Moment hierarchy for the spin-1/2 Heisenberg model on the body-centred tetragonal lattice, J = (1, 0.3)

Spins 1/2 sit on the infinite body-centred tetragonal lattice (square layers, each over the squares' centres of the last). Its 3D cell has one site (A), and A(0,0,1) is A shifted by (0,0,1) cells. Each cell's six bonds form two symmetry classes:
class 1, J₁ = 1: A–A(0,0,1), A–A(1,−1,0) (in a layer, making sheets)
class 2, J₂ = 0.3: A–A(1,0,0), A–A(0,1,0), A–A(1,0,1), A–A(0,1,1) (between layers, making a connected net)
H = Σ J Sᵢ·Sⱼ counts each bond once, with ħ = 1. Bound the ground-state energy per site, e.

Bounds and proved ranges are rounded outwards (lower ends down, upper ends up), and a tiny safety margin can shift even round values. Gaps and percentages come from the printed numbers.

Let c₁, c₂ be the means of ⟨S·S⟩ over each class. Then e = 2c₁ + 1.2 c₂. Squares give a first bound. Their four-spin terms cancel by S×S = iS, and an unbonded pair is given its extreme S·S.
Let S be A's spin, and L₁ the sum over A(0,0,1), A(0,0,−1), A(1,−1,0), A(−1,1,0) and L₂ the sum over A(1,0,0), A(−1,0,0), A(0,1,0), A(0,−1,0), A(1,0,1), A(−1,0,−1), A(0,1,1), A(0,−1,−1). For U = −3.2 S − 0.5 L₁ − 0.1 L₂ + iS×(L₁ + 0.2 L₂) and V = 1.6 + S·(L₁ + 0.2 L₂),
  0 ≤ U†·U + V² = 10.24 + 10.8 S·L₁ + 2.48 S·L₂ + L₁² + 0.4 L₁·L₂ + 0.04 L₂².
On average S·L₁ = 4c₁, S·L₂ = 8c₂, L₁² ≤ 6, L₁·L₂ ≤ 4 + 16c₂ and L₂² ≤ 16 + 16c₁, so 43.84 c₁ + 26.24 c₂ ≥ −18.48.
Multiplying by 0.04562 gives e ≥ −0.84306 + R, with the remainder R = 0.00002 c₁ + 0.00294 c₂ (rounded away from zero). Since c₁ ≥ −3/4 and c₂ ≥ −3/4, R ≥ −0.00222. So e ≥ −0.8453.

Any state bounds e from above. These repeat a unit along the given cell vectors, perhaps with commuting or disjoint gates on top, so that interval arithmetic can evaluate them on the infinite lattice.
optimized unit | repeated by | e ≤
two unentangled spins | (1,0,0) (1,−1,1) (0,1,1) | −0.5 + 10⁻⁶
two spins with 12 commuting gates exp(−iθSᶻSᶻ), one a bond, in local axes | (1,0,0) (1,−1,1) (0,1,1) | −0.6417
one 14-site cluster | (2,1,1) (2,−3,−1) (1,0,2) | −0.6179
one 14-site cluster joined by three 4-site gates | (2,−1,−1) (1,0,2) (0,3,1) | −0.6566

The matrix ⟨P†Q⟩ over any list of operators is positive semidefinite in every state. A ground state averaged over symmetries keeps its energy, so entries can be equated under translations and 16 point operations, and many vanish or coincide by spin symmetries and time reversal. Optimizing over the remaining entries, or moments, is a semidefinite program, whose dual certificate is verified in interval arithmetic. The list is centred on A, with 1 included, and reach is the sum of an operator's sites' distances from the centre, in bonds. For example, with A, A(0,0,1), A(1,0,0) as sites 0 to 2, the matrix's real part, summed over components, includes
P \ Q | S₀ | S₁ | S₂ | iS₀×S₁ | iS₀×S₂
S₀ | 3/4 | c₁ | c₂ | −c₁ | −c₂
S₁ | c₁ | 3/4 | ⟨S₁·S₂⟩ | c₁ | 0
S₂ | c₂ | ⟨S₁·S₂⟩ | 3/4 | 0 | c₂
iS₀×S₁ | −c₁ | c₁ | 0 | 3/8 − (1/2)c₁ | (1/2)⟨S₁·S₂⟩
iS₀×S₂ | −c₂ | 0 | c₂ | (1/2)⟨S₁·S₂⟩ | 3/8 − (1/2)c₂

rung | operators added (how many) | moments | e ≥ | relative gap to −0.6566 | uncertified c₁, c₂ | seconds
1 | Sᵢ to reach 1 (13) | 8 | −1.5001 | 128% | −0.75, 0.00 | <0.1
2 | Sᵢ to reach 2 (55) | 33 | −1.5001 | 128% | −0.75, 0.00 | <0.1
3 | Sᵢ·Sⱼ on bonds to reach 3 (120) | 184 | −1.0092 | 54% | −0.50, −0.02 | 0.2
4 | Sᵢ×Sⱼ on bonds to reach 3 (120) | 472 | −0.7386 | 12% | −0.36, −0.01 | 0.7
5 | rank-2 SᵢSⱼ on bonds to reach 3 (120) | 472 | −0.7386 | 12% | −0.36, −0.01 | 0.8
6 | products of spins two steps apart to reach 2 (252) | 1344 | −0.7178 | 9.3% | −0.35, −0.01 | 5
7 | Sᵢ to reach 3 (147); Sᵢ·Sⱼ on bonds to reach 4 (216); Sᵢ×Sⱼ on bonds to reach 4 (216); rank-2 SᵢSⱼ on bonds to reach 4 (216) | 2481 | −0.7118 | 8.4% | −0.35, −0.01 | 29
Rank 2 is the symmetric traceless part of the tensor product, and pairs two steps apart get all three products. Three-spin products live on connected triples, as Sᵢ(Sⱼ·Sₖ) and Sᵢ·(Sⱼ×Sₖ). The levels of a four-arm star require 4c₁ ≥ −1.5, but rungs 1, 2 and 3 have −3.00, −3.00 and −2.00. Rung 4 has −1.44.

Starting from rung 6's −0.7178, each group of operators is either dropped or extended by one shell, and the extensions' gains were used to choose rung 7:
operators | e ≥ if dropped | next reach (how many) | moments | e ≥ if extended
Sᵢ | −0.7299 | 3 (147) | 1396 | −0.7118
Sᵢ·Sⱼ on bonds | −0.7178 | 4 (216) | 1709 | −0.7178
Sᵢ×Sⱼ on bonds | −0.7298 | 4 (216) | 2064 | −0.7178
rank-2 SᵢSⱼ on bonds | −0.7178 | 4 (216) | 2429 | −0.7178
products of spins two steps apart | −0.7386 | not run | – | –
three-spin products | absent | 2 (264) | 1344 | −0.7159
Dropping products of spins two steps apart costs most, 0.0208 or 34% of that rung's gap. Of the extensions that were run, that of Sᵢ gains most, 0.006 or 9.8% of that rung's gap. Adding Sᵢ·Sⱼ on bonds gained 0.4909 at first, but none of that is lost by dropping them now.

Rung 7 raises the −0.8453 worked out above to −0.7118, with a separate certificate that isn't printed. So −0.7118 ≤ e ≤ −0.6566, which is 0.1566 to 0.2118 below the unentangled state's −0.5. Diagonalizing 15 sites with periods (2,1,2) (2,−1,−1) (1,−2,1) gives an uncertified −0.5606, which the upper bound rules out for the infinite lattice. Minimizing and maximizing a mean under rung 6 and e ≤ −0.6566 bounds it too.
symmetry-averaged mean | rung 7, uncertified | best trial state | proved range
c₁ | −0.351 | −0.328 | −0.357 to −0.295
c₂ | −0.009 | −0.0004 | −0.055 to 0.022
S·S on A–A(1,1,1) (2 steps) | 0.002 | not run | −0.306 to 0.241
S·S on A–A(1,−1,1) (2 steps) | 0.209 | not run | ≥ 0.101
S·S on A–A(2,1,1) (3 steps) | −0.001 | not run | −0.087 to 0.086
S·S on A–A(2,−1,−1) (3 steps) | −0.011 | not run | −0.225 to 0.161

At other values of J₂, rung 6 and a state with commuting gates, its repeating unit and angles chosen afresh for each row, give these bounds, beside the rung's uncertified means:
J₂ | e ≥ | e ≤ | relative gap | c₁ | c₂ | S·S on A–A(1,1,1)
−0.3 | −0.7174 | −0.6416 | 12% | −0.35 | 0.01 | −0.005
−0.1 | −0.7127 | −0.6397 | 11% | −0.36 | 0.003 | −0.001
0.1 | −0.7128 | −0.6397 | 11% | −0.36 | −0.003 | −0.001
0.5 | −0.7290 | −0.6462 | 13% | −0.35 | −0.02 | 0.0004
0.7 | −0.7496 | −0.6538 | 15% | −0.33 | −0.03 | 0.02
1.1 | −0.9026 | −0.7887 | 14% | 0.06 | −0.23 | 0.20